A bulk donor with Weyl spin–orbit coupling

In effective atomic units, H = ½p² + 2σ·p − 1/r, with Pauli matrices σ. Enclose E, the lowest level with total angular momentum J = 1/2, in the 3D continuum.

Bounds are rounded outwards (lower ones down, upper ones up), and each ε up to which W ≥ 0 is proved is rounded down. Gaps and percentages come from the printed numbers.

Without the attraction, H₀ has the lowest band ½p² − √((2p_x)² + (2p_y)² + (2p_z)²). Its minimum is at |p| = 2, where the energy is E₀ = −2²/2 = −2.

Absorbing the coupling into a matrix gauge field costs at most (4 + 4 + 4)/2, so the diamagnetic inequality gives E ≥ −0.5 − 6 = −6.5. Giving 0.165p² to the attraction puts its lowest level in this sector, n = 1, at −0.5/0.33. Then the band of H₀ − 0.165p² starts at −2²/1.34 = −200/67. Together, E ≥ −4.501. From above, the trial function e^(−λr) with nℓ = 1s has ⟨H⟩ = 0.5λ² − λ, and λ = 1 gives E ≤ −0.5.

To prove E ≥ ε, show that H − ε has no negative eigenvalue. For a share t of the kinetic energy, write H − ε = [t(p² + λ²)/2 − 1/r] + W. The bracket is diagonal in the Sturmians, which are Coulomb functions with the common exponent λ and ⟨1/r⟩ = 1, here times i^ℓ. Its entries are tλn − 1, with n = radial nodes + ℓ + 1, so only the first few are negative. If W ≥ 0, then W ≥ WP(PWP)⁻¹PW for any projector P (Aronszajn), and with P on a few Sturmians that leaves a finite matrix. For one function φ, with w = ⟨s, Wφ⟩ on each Sturmian s, the determinant changes sign, so that one negative eigenvalue is lifted, if ⟨φ, Wφ⟩ + Σw²/(tλn − 1) < 0. Sturmians left out of a table have w = 0.

Take t = 0.292, λ = 2.5 and ε = −3.76. Then the band of H₀ − 0.146p² starts at −2²/1.416 = −500/177. That is at least ε + tλ²/2 = −2.8475, so W ≥ 0. For the single Sturmian φ with nℓ = 1s,
  Wφ = [1.77/r + 0.635 + 2σ·p]φ.
The table has each operator's element between s and φ at λ = 1. By scaling, w is their sum with the weights 0.635/2.5 = 0.254 and 2, plus 1.77 for s = φ.
s (nℓ) | overlap | σ·p | w | tλn − 1 | w²/(tλn − 1)
1s | 1 | 0 | 2.024 | −0.27 | −15.17
2s | −√2/2 | 0 | −0.1796 | 0.46 | 0.07012
2p | 0 | −√6/2 | −2.449 | 0.46 | 13.04
The last column and ⟨φ, Wφ⟩ = 2.024 add up to −0.036 < 0. That lifts the bracket's only negative entry, so E ≥ −3.76.

A mixture φ = Σ c·s does better, at t = 0.24, λ = 2.5 and ε = −3.49. Then the band of H₀ − 0.12p² starts at −2²/1.52 = −50/19. That covers ε + tλ²/2 = −2.74. With ⟨X⟩ for ⟨s, Xφ⟩ at λ = 2.5,
  w = ⟨s, Wφ⟩ = 1.9·n·c + 0.365⟨1⟩ + 2⟨σ·p⟩.
s (nℓ) | c | ⟨1⟩ | ⟨σ·p⟩ | w | tλn − 1 | w²/(tλn − 1)
1s | 10 | 4.000 | −7.348 | 5.764 | −0.4 | −83.06
2s | 0 | −2.3385 | 0 | −0.8536 | 0.2 | 3.643
2p | 6 | 4.8000 | −12.955 | −1.358 | 0.2 | 9.221
3s | −1 | −1.200 | 4.243 | 2.348 | 0.8 | 6.891
3p | 0 | −2.400 | 0 | −0.8760 | 0.8 | 0.9592
4s | 0 | 0.6928 | 0 | 0.2529 | 1.4 | 0.046
4p | 0 | 0 | 2.236 | 4.472 | 1.4 | 14.28
Here Σ cw = 47.14 and the last column sums to −48.02. Their total is negative, so E ≥ −3.49.

Now P takes all Sturmians with n ≤ N. The upper bound is Rayleigh–Ritz's in the same shells, with its own λ, and both are checked in interval arithmetic.
N | functions | λ | t | lower | upper | gap/binding | seconds, given λ
1 | 1 | 2.7 | 0.271 | −3.74 | −0.5 | 2.3 | 0.008
2 | 3 | 2.7 | 0.24 | −3.54 | −3.12 | 0.30 | 0.007
3 | 5 | 2.6 | 0.237 | −3.431 | −3.294 | 0.099 | 0.009
5 | 9 | 2.6 | 0.232 | −3.3915 | −3.3815 | 0.0072 | 0.009
7 | 13 | 2.6 | 0.231 | −3.38835 | −3.38767 | 4.9e-4 | 0.009
10 | 19 | 2.6 | 0.231 | −3.3881233 | −3.3881136 | 7.0e-6 | 0.009
14 | 27 | 2.6 | 0.23 | −3.388119794 | −3.388119759 | 2.5e-8 | 0.008
The binding energy obeys 1.388119759 ≤ E₀ − E ≤ 1.388119794, and relative gaps use its lower end. The earlier lower bounds fall short of the best upper one by 224% (diamagnetic inequality), 80% (shared kinetic energy), 27% (one-function projection) and 7.3% (mixture).

Perturbation theory from −1/2 adds −6 (ℓ = 1) at second order. Its total, −6.50, is below the best lower bound by 224% of the binding energy.

At N = 7 and λ = 2.6, a small t leaves more Sturmians with tλn < 1, and a large t makes W ≥ 0 fail sooner:
t | 1/(tλ) | W ≥ 0 is proved up to ε = | lower
0.02 | 19.2 | −2.109 | none found
0.06 | 6.41 | −2.331 | −3.407
0.1 | 3.85 | −2.561 | −3.3912
0.231 | 1.67 | −3.382 | −3.38835
0.46 | 0.836 | −5.259 | −5.26

The best Ritz function's moments (uncertified), with the first trial's in brackets, are ⟨1/r⟩ ≈ 1.88 (1.00), ⟨r⟩ ≈ 0.739 (1.50) and ⟨σ·p⟩ ≈ −2.45 (0). The weights of ℓ = 0 and 1 are 0.5562 and 0.4438.

Varying a factor on the coupling:
factor | E₀ | binding at least | at most
0.3 | −0.18 | 0.7134 | 0.7135
0.7 | −0.98 | 1.1094 | 1.1095
1 | −2 | 1.3881 | 1.3882
1.4 | −3.92 | 1.7330 | 1.7333

The sector's lowest level of H + gσ·p is concave in g, and its slope is the mean ⟨σ·p⟩. So the chords between lower bounds at ±g and E ≤ −3.388119759 enclose that mean.
g | lower at g | lower at −g | mean ≥ | ≤
0.6 | −5.029511560 | −2.089428483 | −2.74 | −2.16
0.06 | −3.536803334 | −3.242862386 | −2.479 | −2.420
0.006 | −3.402833936 | −3.373439913 | −2.4524 | −2.4466